A Lovász matrix for seven Pauli strings on three qubits

Each site has a spin ½ with Pauli matrices X, Y, Z, and a string is a product of these. Enclose the lowest eigenvalue E₀ of
  (a) H = −3Z₂ − 3Z₁X₂ + X₁Z₂ + 3Z₂X₃ + 2X₂Z₃ + 4Z₁X₂X₃ + 4X₁Z₂Z₃
  (b) H = −Z₂ + Z₁X₂ − X₁Z₂ + Z₂X₃ − X₂Z₃ − Z₁X₂X₃ + X₁Z₂Z₃

Bounds are rounded outwards (lower ones down, upper ones up). Percentages come from the rounded numbers as printed.

(a) These terms anticommute:
  Z₂ with Z₁X₂, X₂Z₃, Z₁X₂X₃
  Z₁X₂ with Z₂X₃
  X₁Z₂ with X₂Z₃
  Z₂X₃ with Z₁X₂X₃, X₁Z₂Z₃
  X₂Z₃ with Z₁X₂X₃, X₁Z₂Z₃
  Z₁X₂X₃ with X₁Z₂Z₃
On any set of mutually anticommuting strings P, Σ⟨P⟩² ≤ 1, because the operator Σ⟨P⟩P has the mean Σ⟨P⟩² and squares to that same number. These inequalities can be added with weights. The weighted sets
  3 × {Z₂, Z₁X₂}
  1 × {Z₂, X₂Z₃, Z₁X₂X₃}
  1 × {X₁Z₂, X₂Z₃}
  4 × {Z₂X₃, Z₁X₂X₃, X₁Z₂Z₃}
  1 × {X₂Z₃, Z₁X₂X₃, X₁Z₂Z₃}
add up to 4⟨Z₂⟩² + 3⟨Z₁X₂⟩² + ⟨X₁Z₂⟩² + 4⟨Z₂X₃⟩² + 3⟨X₂Z₃⟩² + 6⟨Z₁X₂X₃⟩² + 5⟨X₁Z₂Z₃⟩² ≤ 10. By Cauchy–Schwarz, with each squared coupling divided by its coefficient in that sum,
  ⟨H⟩² ≤ 10·(9/4 + 9/3 + 1 + 9/4 + 4/3 + 16/6 + 16/5) = 157,
so E₀ ≥ −√157 ≥ −12.5300.

The strings Z₁X₂, Z₂, X₂Z₃, X₁Z₂Z₃, Z₂X₃ form an odd cycle in which only neighbours anticommute, so such sets need not be optimal. Write H = Σ hₖPₖ, in the order of H's terms. For a real symmetric N ⪰ 0, the operator Σ NₖₗPₖPₗ is a sum of squares, and the entries of anticommuting pairs drop out of it. With Nₖₗ = −2hₖhₗ for commuting pairs, take N =
  [30, 22, 6, 18, −3, 13, 24]
  [22, 37, 6, 3, 12, 24, 24]
  [6, 6, 21, −6, 7, −8, −8]
  [18, 3, −6, 20, −12, 6, 17]
  [−3, 12, 7, −12, 13, 5, −2]
  [13, 24, −8, 6, 5, 23, 23]
  [24, 24, −8, 17, −2, 23, 31]
It is positive semidefinite, since
  xᵀNx = (1/13)(−3x₁ + 12x₂ + 7x₃ − 12x₄ + 13x₅ + 5x₆ − 2x₇)² + (1/1508)(198x₁ + 183x₂ + 6x₃ + 116x₄ + 138x₆ + 197x₇)² + (1/11136)(192x₁ + 43x₂ + 396x₃ − 230x₆ − 135x₇)² + (1/3200)(−87x₂ + 100x₃ − 98x₆ − 93x₇)² + (1/98800)(−27x₂ + 42x₆ + 247x₇)² + (1/372723)(647x₂ + 503x₆)² + (27/503)x₂².
All cross terms cancel in 2H² + Σ NₖₗPₖPₗ = 2·64 + 175. So H² ≤ 303/2 and E₀ ≥ −√606/2 ≥ −12.3086.

For an upper bound, take the state (unnormalized, with Z = 1 on ↑):
  6|↑↑↑⟩ − 3|↑↑↓⟩ + 2|↑↓↑⟩ − 2|↑↓↓⟩ − 7|↓↑↑⟩ + 3|↓↑↓⟩ + 4|↓↓↑⟩ − |↓↓↓⟩ on sites 1, 2 and 3, with ⟨Z₂⟩ = 39/64, ⟨X₁Z₂⟩ = −61/64, ⟨Z₁X₂⟩ = 49/64, ⟨X₂Z₃⟩ = −19/64, ⟨Z₂X₃⟩ = −31/64, ⟨X₁Z₂Z₃⟩ = −39/64, ⟨Z₁X₂X₃⟩ = −37/64
This gives ⟨H⟩ = −3·(39/64) − 3·(49/64) − 61/64 + 3·(−31/64) + 2·(−19/64) + 4·(−37/64) + 4·(−39/64) = −95/8 = −11.875.

Hence −12.3086 ≤ E₀ ≤ −11.875, a gap of 3.7% of the trial energy's depth below the spectrum's mean (at 0). Numerically (uncertified) E₀ ≈ −11.8942, so the lower bound has 96% of the slack.

(b) The weighted sets
  3 × {Z₂, Z₁X₂}
  1 × {Z₂, X₂Z₃, Z₁X₂X₃}
  3 × {X₁Z₂, X₂Z₃}
  4 × {Z₂X₃, Z₁X₂X₃, X₁Z₂Z₃}
add up to 4⟨Z₂⟩² + 3⟨Z₁X₂⟩² + 3⟨X₁Z₂⟩² + 4⟨Z₂X₃⟩² + 4⟨X₂Z₃⟩² + 5⟨Z₁X₂X₃⟩² + 4⟨X₁Z₂Z₃⟩² ≤ 11. By Cauchy–Schwarz,
  ⟨H⟩² ≤ 11·(1/4 + 1/3 + 1/3 + 1/4 + 1/4 + 1/5 + 1/4) = 308/15,
so E₀ ≥ −4.5314.

With Nₖₗ = −4hₖhₗ for commuting pairs, take N =
  [8, −5, −4, 4, 1, −1, 4]
  [−5, 10, 4, 1, 4, 4, −4]
  [−4, 4, 12, 4, 3, −4, 4]
  [4, 1, 4, 7, 4, −2, 5]
  [1, 4, 3, 4, 4, 1, 1]
  [−1, 4, −4, −2, 1, 5, −5]
  [4, −4, 4, 5, 1, −5, 7]
It is positive semidefinite, since
  xᵀNx = (1/4)(x₁ + 4x₂ + 3x₃ + 4x₄ + 4x₅ + x₆ + x₇)² + (1/3)(3x₁ − 3x₂ + x₃ + 3x₄ − 3x₆ + 4x₇)² + (1/3)(−3x₁ + 3x₂ + 2x₃ − x₇)² + (1/28)(7x₁ − 15x₃ + 7x₆ − 5x₇)² + (1/21)(x₃ − 2x₇)².
All cross terms cancel in 4H² + Σ NₖₗPₖPₗ = 4·7 + 53. So H² ≤ 81/4 and E₀ ≥ −9/2 = −4.5.

For an upper bound, take the state:
  3|↑↑↑⟩ − 7|↑↑↓⟩ − |↑↓↑⟩ + 4|↑↓↓⟩ + 4|↓↑↑⟩ − 6|↓↑↓⟩ + 2|↓↓↑⟩ − 2|↓↓↓⟩ on sites 1, 2 and 3, with ⟨Z₂⟩ = 17/27, ⟨X₁Z₂⟩ = 128/135, ⟨Z₁X₂⟩ = −34/45, ⟨X₂Z₃⟩ = 14/45, ⟨Z₂X₃⟩ = −74/135, ⟨X₁Z₂Z₃⟩ = −8/15, ⟨Z₁X₂X₃⟩ = 26/45
This gives ⟨H⟩ = −17/27 − 34/45 − 128/135 − 74/135 − 14/45 − 26/45 − 8/15 = −581/135 ≤ −4.3037.

Hence −4.5 ≤ E₀ ≤ −4.3037, a gap of 4.6% of the trial energy's depth below the spectrum's mean (at 0). Numerically E₀ ≈ −4.3215, so the lower bound has 91% of the slack.